The low levels of Li₂H₇¹²⁺ as a piece of the square lattice

Nuclei 1–9, of charges 1, 1, 1, 3, 1, 3, 1, 1, 1, are fixed in the xy plane at (0,1), (1,0), (1,1), (2,0), (2,1), (2,2), (3,1), (3,2) and (4,1), in units of 0.5. An electron in ℝ³, at distances r₁, …, r₉ from them, has H = −½Δ − 1/r₁ − 1/r₂ − 1/r₃ − 3/r₄ − 1/r₅ − 3/r₆ − 1/r₇ − 1/r₈ − 1/r₉ in atomic units. Which levels lie below −9.245, and in what order?

Bounds are rounded outwards (lower ones down, upper ones up). Gaps come from the printed bounds.

The point group C₂h makes the sites within {1,9}, {2,8}, {3,7} and {4,6} equivalent. Its 4 symmetry sectors are named here by a function that belongs to each, about the centroid, (s) being the invariant one. The second level of (s) is called 2(s). One s orbital on each of the 9 sites spans 5×(s) and 4×(x), and the 27 p orbitals span 8×(s), 10×(x), 5×(z) and 4×(xz).

The table gives the distances Rᵢⱼ and, from their unrounded values, the potential of the other charges Zⱼ and ⟨H⟩ (rounded up) in each nucleus's own 1s orbital.
site | to 1,9 | to 2,8 | to 3,7 | to 4,6 | to 5 | Σ Zⱼ/Rᵢⱼ | 1s energy
1 | 2 | 0.707, 1.58 | 0.5, 1.5 | 1.12 (×2) | 1 | 11.6 | −8.72
2 | 0.707, 1.58 | 1.41 | 0.5, 1.12 | 0.5, 1.12 | 0.707 | 15.7 | −9.67
3 | 0.5, 1.5 | 0.5, 1.12 | 1 | 0.707 (×2) | 0.5 | 17.0 | −10.1
4 | 1.12 (×2) | 0.5, 1.12 | 0.707 (×2) | 1 | 0.5 | 12.5 | −16.3
5 | 1 (×2) | 0.707 (×2) | 0.5 (×2) | 0.5 (×2) | – | 20.8 | −10.7

By Birman–Schwinger, the levels below −(4.3)²/2 are as many as the eigenvalues above 4.3 of Σ ZᵢPᵢₙ/n, where Zᵢ is site i's charge and Pᵢₙ projects on its shell n of Sturmians (hydrogen orbitals with exponent 4.3) in the inner product of −½Δ + 9.245. Past shell N, replacing 1/n by 0 can only lower that count, and by 1/(N+1) only raise it. The larger count is finite once 13/(N+1) < 4.3, from N = 3 on. Interval arithmetic gives these numbers of levels in each sector, and of states in all:
N | (s) | (x) | (z) | others | states | time
2 | ≥1 | ≥0 | ≥0 | ≥0 | ≥1 | 9 ms
3 | 1–4 | 2–3 | 0–1 | 0 | 3–8 | 30 ms
4 | 1–3 | 2 | 1 | 0 | 4–6 | 50 ms
6 | 3 | 2 | 1 | 0 | 6 | 0.1 s
So exactly 6 states, not counting spin, lie below −9.245.

Moving the exponent from 4.3 until a count changes encloses each level E.
level | N=4 (0.2 s) | N=6 (0.3 s) | N=10 (4.4 s) | functions | last gap/(−E)
1(s) | [−18.9, −17.7] | [−18.70, −18.47] | [−18.64, −18.59] | 990 | 0.3%
2(s) | [−11.0, −8.3] | [−10.28, −9.70] | [−10.122, −10.026] | 990 | 1%
3(s) | [−10.1, −7.6] | [−9.80, −9.43] | [−9.739, −9.707] | 990 | 0.3%
1(x) | [−16.0, −13.5] | [−15.49, −14.94] | [−15.35, −15.23] | 990 | 0.8%
2(x) | [−13.1, −11.6] | [−12.86, −12.67] | [−12.821, −12.800] | 990 | 0.2%
1(z) | [−10.87, −10.12] | [−10.780, −10.693] | [−10.7673, −10.7612] | 745 | 0.06%
Of 11 pairs of levels in different sectors, these columns order 10, 11 and 11. N = 10 proves 1(s) < 1(x) < 2(x) < 1(z) < 2(s) < 3(s).

The first excitation, to 1(x), costs between 3.24 and 3.41.

With all lengths times 2, N = 10 gives 1(s) in [−11.33, −11.11], 1(x) in [−10.88, −10.53], 2(x) in [−8.270, −8.237], 1(z) in [−7.109, −7.094], 2(s) in [−8.51, −8.25] and 3(s) in [−7.16, −7.11]. So on the way 1(z) crosses 2(s) and 1(z) crosses 3(s).